The order of the levels of a one-electron model of Zr⁸⁺

In the continuum in three dimensions, H = −½∇² + V(r) in atomic units, with V(r) = −(9 + 31/(1 + 3.8(e^(1.4r) − 1)))/r. The parameters are round model values. A level's label starts with its number of radial nodes plus ℓ + 1. In what order do the bound levels come, as 32 spin-½ particles fill them, and how short a proof does each step have?

Bounds are rounded outwards (lower ones down, upper ones up), and each staircase's heights away from the curve that it bounds, sometimes with an extra margin. Gaps between levels come from the printed numbers.

At a fixed energy ε, w = √r times the radial function obeys w″ = Qw in the variable ln r, with Q = (ℓ + ½)² + 2r²(V − ε). By Sturm's theorem its zeros count the sector's levels below ε, and raising Q can only remove zeros. So a staircase above Q can prove that one level is below ε, and a staircase below Q that the next is above. The table lists consecutive levels from a validated integration, leaving out the deepest, with the running number of states. It then gives the gap to the next level, between the middles of their intervals and relative to the lower one's binding energy, a separating ε, and the fewest steps found for the two staircases, with at most 60 each and round radii.

level | E between | states | gap | ε | steps
2s | −101.75 and −101.74 | 4 | 6.6% | – | none found
2p | −95.04 and −95.03 | 10 | 74% | −60 | 7 + 6
3s | −25.18 and −25.17 | 12 | 10% | – | none found
3p | −22.58 and −22.57 | 18 | 21% | −20 | 31 + 12
3d | −17.85 and −17.84 | 28 | 53% | −13 | 7 + 13
4s | −8.431 and −8.430 | 30 | 11% | – | none found
4p | −7.487 and −7.486 | 36 | 22% | −6.7 | 36 + 17
4d | −5.871 and −5.870 | 46 | 30% | −4.7 | 13 + 6
4f | −4.134 and −4.133 | 60 | 7.7% | – | none found
5s | −3.816 and −3.815 | 62 | – | – | –
In this model the 32 particles leave four places free in 4p.

Three of these pairs of staircases are written out below. On a step of height ±k², let a be k times its length in ln r. Then y = w′/w becomes k(y + k tanh a)/(k + y tanh a) for +k², and k(y − k tan a)/(k + y tan a) for −k². A finite first step starts w at y = k, and the last step adds a zero if it's entered with y < −k. A wall is an infinitely high step, which starts w at zero or ends the count. Each row gives the radius where a step ends, its height (proved in interval arithmetic), a, the new y and the zeros so far. The proof itself uses unrounded a and y.

For 2p < −60, Q = 2.25 − 18r + 120r² − 310r/(19e^(1.4r) − 14), and a staircase above Q must give at least one zero:
r | height | a | y | zeros
0.032 | 2.26 | – | 1.503 | 0
0.059 | 0.11 | 0.2029 | 0.8230 | 0
0.091 | −1.15 | 0.4647 | 0.2061 | 0
0.2 | −2.11 | 1.144 | −2.277 | 0
0.27 | 0.05 | 0.06711 | −7.118 | 0
0.45 | 12.02 | 1.771 | 4.102 | 1
∞ | wall | – | – | 1

For 3s > −60, Q = 0.25 − 18r + 120r² − 310r/(19e^(1.4r) − 14), and a staircase below Q must give at most two zeros:
r | height | a | y | zeros
0.00225 | 0.07 | – | 0.2646 | 0
0.0062 | −0.23 | 0.4861 | 0.008641 | 0
0.012 | −0.65 | 0.5324 | −0.4634 | 0
0.023 | −1.37 | 0.7615 | −2.537 | 0
0.34 | −4.69 | 5.833 | −0.9516 | 2
∞ | 1.64 | – | k ≈ 1.281 | 2

For 3d < −13, Q = 6.25 − 18r + 26r² − 310r/(19e^(1.4r) − 14), and a staircase above Q must give at least one zero:
r | height | a | y | zeros
0.1 | 6.26 | – | 2.502 | 0
0.17 | 0.77 | 0.4656 | 1.288 | 0
0.245 | −1.27 | 0.4119 | 0.5305 | 0
0.51 | −2.54 | 1.168 | −1.804 | 0
0.68 | 0.05 | 0.06433 | −3.713 | 0
1 | 9.34 | 1.179 | 242.1 | 1
∞ | wall | – | – | 1

For 4s > −13, Q = 0.25 − 18r + 26r² − 310r/(19e^(1.4r) − 14), and a staircase below Q must give at most three zeros:
r | height | a | y | zeros
0.0015 | 0.13 | – | 0.3606 | 0
0.0038 | −0.05 | 0.2079 | 0.2339 | 0
0.0069 | −0.29 | 0.3212 | 0.04777 | 0
0.011 | −0.59 | 0.3582 | −0.2343 | 0
0.0175 | −1.05 | 0.4758 | −0.8641 | 0
0.0275 | −1.71 | 0.5910 | −3.130 | 0
0.077 | −4.32 | 2.140 | 0.03540 | 1
0.115 | −5.77 | 0.9635 | −3.351 | 1
0.65 | −9.27 | 5.273 | 0.5431 | 3
0.83 | −6.54 | 0.6252 | −1.130 | 3
1.05 | −2.29 | 0.3558 | −2.341 | 3
1.65 | 5.27 | 1.038 | −2.686 | 3
∞ | 38.45 | – | k ≈ 6.201 | 3

For 4d < −4.7, Q = 6.25 − 18r + 9.4r² − 310r/(19e^(1.4r) − 14), and a staircase above Q must give at least two zeros:
r | height | a | y | zeros
0.079 | 6.26 | – | 2.502 | 0
0.125 | 1.5 | 0.5620 | 1.532 | 0
0.165 | −0.34 | 0.1619 | 1.005 | 0
0.205 | −1.61 | 0.2754 | 0.5284 | 0
0.25 | −2.66 | 0.3237 | −0.01691 | 0
0.31 | −3.64 | 0.4104 | −0.8503 | 0
0.59 | −4.69 | 1.394 | 10.85 | 1
0.99 | −7.3 | 1.398 | −0.1942 | 1
1.2 | −6.04 | 0.4728 | −1.512 | 1
1.45 | −3.52 | 0.3550 | −3.149 | 1
1.8 | 1.8 | 0.2901 | −8.206 | 1
2.7 | 25.16 | 2.034 | 5.782 | 2
∞ | wall | – | – | 2

For 4f > −4.7, Q = 12.25 − 18r + 9.4r² − 310r/(19e^(1.4r) − 14), and a staircase below Q must give no zeros:
r | height | a | y | zeros
0.265 | 2.07 | – | 1.439 | 0
0.39 | 0.22 | 0.1812 | 0.9825 | 0
0.52 | −0.93 | 0.2774 | 0.5487 | 0
1.3 | −1.75 | 1.212 | −1.415 | 0
1.8 | 0.83 | 0.2965 | −2.085 | 0
∞ | 7.79 | – | k ≈ 2.791 | 0